Three lower bounds compared for a well between two plateaus

(a) A particle on the line has H = −d²/dx² + V with V = 12 tanh⁴x + 9 tanh³x (ħ²/2m = 1). E₀ is its lowest energy. Bound E₀ by a solvable potential, by a factorization and by Temple's inequality.
(b) As in (a), with V = 60 tanh⁴x + 9 tanh³x.

Bounds are rounded outwards (lower ones down, upper ones up), and energy variances are rounded up. Gaps, percentages and ratios of misses come from the rounded numbers as printed.

(a) Put t = tanh x ∈ (−1, 1), so that t′ = 1 − t² and V = 12t⁴ + 9t³, which tends to 3 on the left and 21 on the right.

The Rosen–Morse potential V₀ = 28t²/9 + 16t/9 has levels eₙ = 28/9 − (4/3 − n)² − (64/81)/(4/3 − n)² while 4/3 − n > 2√2/3, and a continuum from 4/3. Since
  V − V₀ + 13/25 = 12t⁴ + 9t³ − 28t²/9 − 16t/9 + 13/25 = 12(t² + 3t/8 − 1/5)² + (t + 1)(t/720 + 1/48) + 23/1200 ≥ 0
min–max gives E₀ ≥ 8/9 − 13/25 = 83/225.

For real W(x), integrating ‖ψ′ + Wψ‖² by parts gives H = A†A + U, with A = d/dx + W and U = V + W′ − W². As A†A ≥ 0, E₀ ≥ inf U, and a number lies under U if the difference can be written with no negative term. With W = kt³ + bt + a, U = −k²t⁶ + (−2bk − 3k + 12)t⁴ + (9 − 2ak)t³ + (−b² − b + 3k)t² − 2abt + b − a², and inf U is largest near a = 0.495, b = 1.03 and k = 0.906. For W = 4t³/5 + t + 1/2,
  W′ = −12t⁴/5 + 7t²/5 + 1 and W² = 16t⁶/25 + 8t⁴/5 + 4t³/5 + t² + t + 1/4
  U = −16t⁶/25 + 8t⁴ + 41t³/5 + 2t²/5 − t + 3/4
  U − 3/5 = (t − 1/6)²[(t + 2/3)²[(t + 1)(32/25 − 16t/25) + 5617/3600] + (363/80)(t + 74/99)²] + (649/14580 − 289t/8100) ≥ 0
so E₀ ≥ 3/5 = 0.6.

Let E₁ be the bottom of the rest of the spectrum. The Rosen–Morse potential V₀ = 35t²/4 + 15t/4 has levels eₙ = 35/4 − (5/2 − n)² − (225/64)/(5/2 − n)² while 5/2 − n > √30/4, and a continuum from 5. Since
  V − V₀ + 39/16 = 12t⁴ + 9t³ − 35t²/4 − 15t/4 + 39/16 = 12(t + 7/8)²(t − 1/2)² + (1/16)(t + 3/2)² ≥ 0
min–max gives E₁ ≥ 79/16 − 39/16 = 5/2. If E₁ ≥ ρ, then (H − E₀)(H − ρ) ≥ 0, so a state of mean energy η < ρ and variance σ² gives Temple's bounds η − σ²/(ρ − η) ≤ E₀ ≤ η.

For ψ = φ = e^(−x) sech²x, (H − 1)ψ = (12t⁴ + 9t³ − 6t² − 4t)φ. Averaging over the normalized φ², (n + 4)⟨tⁿ⁺¹⟩ = n⟨tⁿ⁻¹⟩ − 2⟨tⁿ⟩, so ⟨t⟩ = −1/2, ⟨t²⟩ = 2/5, ⟨t³⟩ = −3/10, ⟨t⁴⟩ = 9/35, ⟨t⁵⟩ = −3/14, ⟨t⁶⟩ = 4/21, ⟨t⁷⟩ = −1/6 and ⟨t⁸⟩ = 5/33. Then
  (ψ, (H − 1)ψ) = ⟨12t⁴ + 9t³ − 6t² − 4t⟩ = 108/35 − 27/10 − 12/5 + 2 = −1/70
  ‖(H − 1)ψ‖² = ⟨144t⁸ + 216t⁷ − 63t⁶ − 204t⁵ − 36t⁴ + 48t³ + 16t²⟩ = 240/11 − 36 − 12 + 306/7 − 324/35 − 72/5 + 32/5 = 106/385
so η = 1 − 1/70 = 69/70 and σ² = 106/385 − (1/70)² < 0.276. Thus E₀ ≥ 69/70 − 0.276/(5/2 − 69/70) = 7452/9275 > 0.803.

So 0.803 ≤ E₀ ≤ 0.986, a gap of 14% of the zero-point energy (1.35). Numerically (uncertified) E₀ ≈ 0.9494. On the same scale the lower bounds 0.368, 0.600 and 0.803 miss it by 43%, 26% and 11%, and the upper by 2.7%. Here Temple's inequality comes 0.3494/0.1464 ≈ 2.4 times closer than the factorization.

(b) Put t = tanh x ∈ (−1, 1), so that t′ = 1 − t² and V = 60t⁴ + 9t³, which tends to 51 on the left and 69 on the right.

The Rosen–Morse potential V₀ = 130t²/9 + 10t/9 has levels eₙ = 130/9 − (10/3 − n)² − (25/81)/(10/3 − n)² while 10/3 − n > √5/3, and a continuum from 40/3. Since
  V − V₀ + 1 = 60t⁴ + 9t³ − 130t²/9 − 10t/9 + 1 = 60(t² + 3t/40 − 1/8)² + 157t²/720 + (t/72 + 1/16) ≥ 0
min–max gives E₀ ≥ 119/36 − 1 = 83/36.

With W = bt³ + at, U = −b²t⁶ + (−2ab − 3b + 60)t⁴ + 9t³ + (−a² − a + 3b)t² + a, and inf U is largest near a = 3.00 and b = 3.93. For W = 7t³/2 + 3t,
  W′ = −21t⁴/2 + 15t²/2 + 3 and W² = 49t⁶/4 + 21t⁴ + 9t²
  U = −49t⁶/4 + 57t⁴/2 + 9t³ − 3t²/2 + 3
  U − 11/4 = −49t⁶/4 + 57t⁴/2 + 9t³ − 3t²/2 + 1/4 = (t + 1/3)²[(t − 1/6)²[(t + 1)(49/3 − 49t/4) + 1409/144] + (11t/27 + 2687/5184)] + (13t/162 + 163/1458) ≥ 0
so E₀ ≥ 11/4 = 2.75.

The Rosen–Morse potential V₀ = 30t² + 5t/2 has levels eₙ = 30 − (5 − n)² − (25/16)/(5 − n)² while 5 − n > √5/2, and a continuum from 55/2. Since
  V − V₀ + 141/32 = 60t⁴ + 9t³ − 30t² − 5t/2 + 141/32 = 60(t² + 3t/40 − 1/4)² + (1 − t)(27t/80 + 47/80) + 11/160 ≥ 0
min–max gives E₁ ≥ 3559/256 − 141/32 = 2431/256 > 28/3.

For ψ = φ = e^(−x/2) sech⁵x, (H − 19/4)ψ = (60t⁴ + 9t³ − 30t² − 5t)φ. Averaging over the normalized φ², (n + 10)⟨tⁿ⁺¹⟩ = n⟨tⁿ⁻¹⟩ − ⟨tⁿ⟩, so ⟨t⟩ = −1/10, ⟨t²⟩ = 1/10, ⟨t³⟩ = −1/40, ⟨t⁴⟩ = 1/40, ⟨t⁵⟩ = −1/112, ⟨t⁶⟩ = 1/112, ⟨t⁷⟩ = −1/256 and ⟨t⁸⟩ = 1/256. Then
  (ψ, (H − 19/4)ψ) = ⟨60t⁴ + 9t³ − 30t² − 5t⟩ = 3/2 − 9/40 − 3 + 1/2 = −49/40
  ‖(H − 19/4)ψ‖² = ⟨3600t⁸ + 1080t⁷ − 3519t⁶ − 1140t⁵ + 810t⁴ + 300t³ + 25t²⟩ = 225/16 − 135/32 − 3519/112 + 285/28 + 81/4 − 15/2 + 5/2 = 863/224
so η = 19/4 − 49/40 = 141/40 and σ² = 863/224 − (49/40)² < 2.36. Thus E₀ ≥ 141/40 − 2.36/(28/3 − 141/40) = 86949/27880 > 3.11.

So 3.11 ≤ E₀ ≤ 3.53, a gap of 12% of the zero-point energy (3.42). Numerically (uncertified) E₀ ≈ 3.412. On the same scale the lower bounds 2.30, 2.75 and 3.11 miss it by 33%, 19% and 8.8%, and the upper by 3.5%. Here Temple's inequality comes 0.662/0.302 ≈ 2.2 times closer than the factorization.